Weighted cluster bounds for the spinless t–V model on the zigzag ladder at n = 1/2

Spinless fermions move on an infinite one-dimensional lattice. The bonds are of two types:
  α (first neighbours): j–(j+1), with t = 1, V = 1
  β (second neighbours): j–(j+2), with t = 0.3, V = 0.3
Each site has four bonds.

  H = Σ_bonds [−t T_ij + V q_i q_j],

with T_ij = c†_i c_j + h.c. and q_i = n_i − ½. There are n = 1/2 fermions per site, and e is the ground-state energy per site. How well do clusters of 2 to 14 sites bound e from below?

Bounds are rounded outwards (lower ones down, upper ones up). Unless stated otherwise, gaps and percentages come from the printed numbers.

Single bonds. First write H as a sum of two-site operators h.
  α, 1 per cell: h = −T_12 + q_1 q_2. With N = 0 to 2 fermions the lowest levels are 0.25, −1.25 and 0.25.
  β, 1 per cell: h = −0.3 T_12 + 0.3 q_1 q_2. The levels are 0.075, −0.375 and 0.075.
The minima add, so e ≥ −1.25 − 0.375 = −1.6250.

Upper bounds come from trial states. Uncorrelated sites, filled at random, have energy 0. A Hartree–Fock state with about equal densities on all sites gives e ≤ −0.73793. Matrix-product states of bond dimension 16, 40 and 100 give e ≤ −0.74396, −0.74403 and −0.74404. A gap is the distance from a lower bound to −0.74404, relative to the energy 0.74404 gained over the uncorrelated sites.

Anderson's clusters. Averaging a ground state over the lattice's symmetries keeps its energy and gives equivalent terms equal means. So if a cluster operator h has the same total coefficient, for each type of term, as one cell of H − μ Σ q_i, then e = ⟨h⟩, which is at least the lowest level λ of h over all sectors of particle number. Each bound has its own best μ, and a cluster's means refer to a mixture of the lowest states of h with the right density. The table gives the lower bound on e when each total is shared equally, and when the shares are optimized.
row | sites | shape | bonds | largest sector | equal weights | optimized | gap | seconds
(a) | 0 1 2 | triangle | 2α 1β | 3 | −0.84950 | −0.83388 | 12% | <0.1
(b) | 0 1 2 3 | two triangles | 3α 2β | 6 | −0.90770 | −0.83388 | 12% | <0.1
(c) | 0 1 2 3 4 | three triangles | 4α 3β | 10 | −0.81296 | −0.78249 | 5.2% | <0.1
(d) | 0 1 2 3 4 5 | four triangles | 5α 4β | 20 | −0.83792 | −0.78224 | 5.1% | 0.1
(e) | 0 1 2 3 4 5 6 | five triangles | 6α 5β | 35 | −0.79596 | −0.76534 | 2.9% | 0.2
(f) | 0 1 2 3 4 5 6 7 | six triangles | 7α 6β | 70 | −0.80970 | −0.76526 | 2.9% | 0.3
(g) | 0 1 2 3 4 5 6 7 8 | seven triangles | 8α 7β | 126 | −0.78575 | −0.75758 | 1.8% | 0.3
(h) | 0 1 2 3 4 5 6 7 8 9 | eight triangles | 9α 8β | 252 | −0.79444 | −0.75753 | 1.8% | 0.9
(i) | 0 1 2 3 4 5 6 7 8 9 10 11 | ten triangles | 11α 10β | 924 | −0.78491 | −0.75338 | 1.3% | 2
(j) | 0 1 2 3 4 5 6 7 8 9 10 11 12 13 | twelve triangles | 13α 12β | 3432 | −0.77839 | −0.75089 | 0.92% | 9
With equal weights (b), (d), (f) and (h) each lose to some smaller cluster. Optimized, (e) with 7 sites beats every equal-weight row.

Number the sites as listed, from 1. Row (a) has bonds α 12 23, β 13. Its optimized weights, at μ = 1.2, round to
  h = −(T_12 + T_23)/2 − 0.3 T_13 + (q_1 q_2 + q_2 q_3)/2 + 0.3 q_1 q_3 − 0.6(q_1 + q_3)/2 − 0.6 q_2.
With 0, 1, 2, … fermions the lowest levels are about 0.92, −0.834, −0.834, −0.28. The proved minimum gives e ≥ −0.83388.

Row (c) has bonds α 12 23 34 45, β 13 24 35. Its optimized weights, at μ = 0.73, round to
  h = −0.35(T_12 + T_45)/2 − 0.65(T_23 + T_34)/2 − 0.15(T_13 + T_35)/2 − 0.15 T_24 + 0.27(q_1 q_2 + q_4 q_5)/2 + 0.73(q_2 q_3 + q_3 q_4)/2 + 0.18(q_1 q_3 + q_3 q_5)/2 + 0.12 q_2 q_4 − 0.07(q_1 + q_5)/2 − 0.37(q_2 + q_4)/2 − 0.29 q_3.
The levels are about 0.69, −0.50, −0.783, −0.782, −0.58, −0.04. The proved minimum gives e ≥ −0.78349. A separate certificate, not shown, has less rounded coefficients, and its own minimum over all particle numbers gives −0.78249.

Row (d) has bonds α 12 23 34 45 56, β 13 24 35 46. Its optimized weights, at μ = 0.56, round to
  h = −0.18(T_12 + T_56)/2 − 0.5(T_23 + T_45)/2 − 0.32 T_34 − 0.29(T_13 + T_46)/2 − 0.01(T_24 + T_35)/2 + 0.12(q_1 q_2 + q_5 q_6)/2 + 0.51(q_2 q_3 + q_4 q_5)/2 + 0.37 q_3 q_4 + 0.08(q_1 q_3 + q_4 q_6)/2 + 0.22(q_2 q_4 + q_3 q_5)/2 − 0.08(q_1 + q_6)/2 − 0.37(q_2 + q_5)/2 − 0.11(q_3 + q_4)/2.
The levels are about 0.60, −0.32, −0.782, −0.783, −0.782, −0.71, 0.04. The proved minimum gives e ≥ −0.78314. A separate certificate with less rounded coefficients gives −0.78224.

Row (g) has bonds α 12 23 34 45 56 67 78 89, β 13 24 35 46 57 68 79. In its certificate, at μ = 0.63, h is the sum over rows of the coefficient times the average of the operators.
operators | equal share | mean at equal shares (uncertified) | optimized coefficient, rounded
T_ij on α bonds, total −1:
  T_12, T_89 | 1/4 | 0.83 | −0.08
  T_23, T_78 | 1/4 | 0.51 | −0.19
  T_34, T_67 | 1/4 | 0.69 | −0.33
  T_45, T_56 | 1/4 | 0.60 | −0.4
T_ij on β bonds, total −0.3:
  T_13, T_79 | 2/7 | −0.01 | −0.02
  T_24, T_68 | 2/7 | 0.05 | −0.07
  T_35, T_57 | 2/7 | 0.02 | −0.13
  T_46 | 1/7 | 0.03 | −0.08
q_i q_j on α bonds, total 1:
  q_1 q_2, q_8 q_9 | 1/4 | −0.18 | 0.07
  q_2 q_3, q_7 q_8 | 1/4 | −0.08 | 0.24
  q_3 q_4, q_6 q_7 | 1/4 | −0.13 | 0.3
  q_4 q_5, q_5 q_6 | 1/4 | −0.11 | 0.39
q_i q_j on β bonds, total 0.3:
  q_1 q_3, q_7 q_9 | 2/7 | 0.02 | 0.06
  q_2 q_4, q_6 q_8 | 2/7 | 0.01 | 0.09
  q_3 q_5, q_5 q_7 | 2/7 | 0.01 | 0.09
  q_4 q_6 | 1/7 | 0.01 | 0.06
q_i, total −0.63:
  q_1, q_9 | 2/9 | 0.08 | −0.01
  q_2, q_8 | 2/9 | −0.05 | −0.06
  q_3, q_7 | 2/9 | −0.001 | −0.15
  q_4, q_6 | 2/9 | −0.02 | −0.26
  q_5 | 1/9 | −0.01 | −0.15
The levels are about 0.64, −0.13, −0.53, −0.70, −0.758, −0.758, −0.716, −0.58, −0.34, 0.01. The proved minimum gives e ≥ −0.75774. A separate certificate with less rounded coefficients gives −0.75758. Equal weights let ⟨T_12⟩ exceed ⟨T_23⟩ by 0.32, and the optimum brings both to about 0.64.

Reweighting (g) gains 0.02817, or 68% of its gap at equal weights. By the unrounded bounds of separate runs, reweighting only q_i q_j gives 59% of that gain, only T_ij gives 53% and only q_i gives 11%. Reweighting all but q_i q_j gives 93%, all but T_ij gives 79% and all but q_i gives 67%.

The gap 0.01354 of (g) splits among the terms of H by the difference of their uncertified means:
term | coefficient per site | mean in the bound | in the best trial state | part of the gap
T_ij on α bonds | −1 | 0.6421 | 0.6312 | 0.0109
T_ij on β bonds | −0.3 | 0.0011 | 0.0007 | 0.0001
q_i q_j on α bonds | 1 | −0.1194 | −0.1167 | 0.0027
q_i q_j on β bonds | 0.3 | 0.0141 | 0.0135 | −0.0002

Result: −0.75089 ≤ e ≤ −0.74404, a gap of 0.92%. The lower bound comes from row (j), by a separate certificate that is not shown.